Casimir bounds for a Heisenberg magnet on a graph of twelve sites and 14 bonds

Site i has spin sᵢ and spin vector Sᵢ (ħ = 1). Enclose the lowest eigenvalue E₀ of
  (a) H = S₁·S₂ + 3S₂·S₃ + 5S₃·S₄ + 3S₃·S₅ + S₃·S₆ + 5S₄·S₇ + 3S₅·S₈ + S₅·S₉ + 3S₆·S₇ + 3S₆·S₉ + 5S₈·S₁₀ + 5S₉·S₁₀ + 3S₉·S₁₁ + S₁₁·S₁₂, with spin 1/2 on sites 1, 3, 7, 8, 9 and 12; 1 on sites 2, 4, 5, 6, 10 and 11
  (b) H = S₁·S₂ + S₂·S₃ + S₃·S₄ + S₃·S₅ + S₃·S₆ + S₄·S₇ + S₅·S₈ + S₅·S₉ + S₆·S₇ + S₆·S₉ + S₈·S₁₀ + S₉·S₁₀ + S₉·S₁₁ + S₁₁·S₁₂, with all spins 1/2
  (c) H = 2S₁·S₂ + S₂·S₃ + 2S₃·S₄ + 2S₃·S₅ + S₃·S₆ + S₄·S₇ + S₅·S₈ + S₅·S₉ + S₆·S₇ + 2S₆·S₉ + S₈·S₁₀ + 2S₉·S₁₀ + S₉·S₁₁ + 2S₁₁·S₁₂, with spin 1 on sites 1, 3, 5, 6, 9 and 12; 1/2 on sites 2, 4, 7, 8, 10 and 11

Bounds are rounded outwards (lower ones down, upper ones up). Percentages come from the rounded numbers as printed.

(a) Giving each term its own lowest eigenvalue, E₀ ≥ −42. Larger blocks can do better, and the addition of angular momenta solves some of them.

If the spins of two groups of sites add up to p ≥ q, the scalar product of their spin vectors is at least −q(p + 1). Allowing stars (a site with some of its neighbours), write H as the sum of the left sides in
  S₁·S₂ ≥ −(1/2)·2 = −1
  S₁₁·S₁₂ ≥ −1
  2S₃·(S₂ + S₄ + S₅) ≥ −2·(1/2)·4 = −4
  S₃·(S₂ + S₄ + S₅ + S₆) ≥ −(1/2)·5 = −5/2
  2S₄·(S₃ + S₇) ≥ −2·1·2 = −4
  3S₇·(S₄ + S₆) ≥ −3·(1/2)·3 = −9/2
  3S₈·(S₅ + S₁₀) ≥ −9/2
  2S₉·(S₆ + S₁₀ + S₁₁) ≥ −4
  S₉·(S₅ + S₆ + S₁₀ + S₁₁) ≥ −5/2
  2S₁₀·(S₈ + S₉) ≥ −4
The shared terms add up: 2 + 1 = 3 for S₂·S₃, S₃·S₅, S₆·S₉, S₉·S₁₁; 2 + 1 + 2 = 5 for S₃·S₄, S₉·S₁₀; 2 + 3 = 5 for S₄·S₇; 3 + 2 = 5 for S₈·S₁₀. So E₀ ≥ −32. Allowing bipartite blocks (two groups with every bond between them) gains nothing.

For an upper bound, take the state with
  S₁ + S₃ + S₇ (spin 3/2) and S₂ + S₄ + S₆ (spin 3) coupled to spin 3/2 down, with scalar product −6 and ⟨S₁ᶻ⟩ = ⟨S₃ᶻ⟩ = ⟨S₇ᶻ⟩ = 3/10, ⟨S₂ᶻ⟩ = ⟨S₄ᶻ⟩ = ⟨S₆ᶻ⟩ = −4/5
  S₁₂ and S₁₁ coupled to spin 1/2 down, with scalar product −1 and ⟨S₁₁ᶻ⟩ = −2/3, ⟨S₁₂ᶻ⟩ = 1/6
  S₅ + S₁₀ (spin 2) and S₈ + S₉ (spin 1) coupled to spin 1 down, with scalar product −3 and ⟨S₅ᶻ⟩ = ⟨S₁₀ᶻ⟩ = −3/4, ⟨S₈ᶻ⟩ = ⟨S₉ᶻ⟩ = 1/4
In a group of sites at its largest spin p, Sᵢ acts as sᵢ/p times the group's spin, and an inner bond gives sᵢsⱼ. The moments follow from a rule: if spins p and q are coupled to total spin S with Sᶻ = S, the first has the mean z component [S(S+1) + p(p+1) − q(q+1)]/(2S + 2). A bond between separate factors of the state gives ⟨Sᵢᶻ⟩⟨Sⱼᶻ⟩. This gives ⟨H⟩ = −2/3 + 3·(−2/3) + 5·(−2/3) + 3·(3/10)·(−3/4) − 2/3 + 5·(−2/3) + 3·(−3/4) − 3/4 + 3·(−2/3) + 3·(−4/5)·(1/4) + 5·(−3/4) + 5·(−3/4) + 3·(1/4)·(−2/3) − 1 = −25.275.

Hence −32 ≤ E₀ ≤ −25.275, a gap of 27% of the trial energy's depth below the spectrum's mean (at 0).

(b) Term by term, E₀ ≥ −21/2.

Allowing stars, write H as the sum of the left sides in
  S₁·S₂ ≥ −(1/2)·(3/2) = −3/4
  S₁₁·S₁₂ ≥ −3/4
  S₃·(S₂ + S₄ + S₅ + S₆) ≥ −(1/2)·3 = −3/2
  S₇·(S₄ + S₆) ≥ −1
  S₈·(S₅ + S₁₀) ≥ −1
  S₉·(S₅ + S₆ + S₁₀ + S₁₁) ≥ −3/2
So E₀ ≥ −13/2 = −6.5. Allowing bipartite blocks gains nothing.

For an upper bound, take the state with
  S₄ + S₆ (spin 1) and S₃ + S₇ (spin 1) coupled to spin 0, with scalar product −2
  S₈ + S₉ (spin 1) and S₅ + S₁₀ (spin 1) coupled to spin 0, with scalar product −2
  the singlets S₁·S₂ = S₁₁·S₁₂ = −3/4
This gives ⟨H⟩ = −3/4 − 1/2 − 1/2 − 1/2 − 1/2 − 1/2 − 1/2 − 1/2 − 1/2 − 3/4 = −11/2 = −5.5.

Hence −6.5 ≤ E₀ ≤ −5.5, a gap of 18% of the trial energy's depth below the spectrum's mean (at 0). Numerically (uncertified) E₀ ≈ −5.9838, so the lower bound has 52% of the slack.

(c) Term by term, E₀ ≥ −51/2.

Allowing stars, write H as the sum of the left sides in
  2S₁·S₂ ≥ −2·(1/2)·2 = −2
  2S₁₁·S₁₂ ≥ −2
  S₃·(S₂ + S₄ + S₅ + S₆) ≥ −1·4 = −4
  S₄·(S₃ + S₇) ≥ −(1/2)·(5/2) = −5/4
  S₅·(S₃ + S₈) ≥ −1·(5/2) = −5/2
  S₆·(S₇ + S₉) ≥ −5/2
  S₉·(S₅ + S₆ + S₁₀ + S₁₁) ≥ −4
  S₁₀·(S₈ + S₉) ≥ −5/4
Here 1 + 1 = 2 for S₃·S₄, S₃·S₅, S₆·S₉, S₉·S₁₀. So E₀ ≥ −39/2 = −19.5. Allowing bipartite blocks gains nothing.

For an upper bound, take the state with
  S₁₂ and S₁₁ coupled to spin 1/2 up, with scalar product −1 and ⟨S₁₁ᶻ⟩ = −1/6, ⟨S₁₂ᶻ⟩ = 2/3
  S₂ and S₁ coupled to spin 1/2 up, with scalar product −1 and ⟨S₁ᶻ⟩ = 2/3, ⟨S₂ᶻ⟩ = −1/6
  S₄ + S₅ + S₆ + S₁₀ (spin 3) and S₃ + S₇ + S₈ + S₉ (spin 3) coupled to spin 0, with scalar product −12
This gives ⟨H⟩ = 2·(−1) + 2·(−2/3) + 2·(−4/3) − 4/3 − 1/3 − 2/3 − 4/3 − 2/3 + 2·(−4/3) − 1/3 + 2·(−2/3) + 2·(−1) = −50/3 ≤ −16.6666.

Hence −19.5 ≤ E₀ ≤ −16.6666, a gap of 17% of the trial energy's depth below the spectrum's mean (at 0).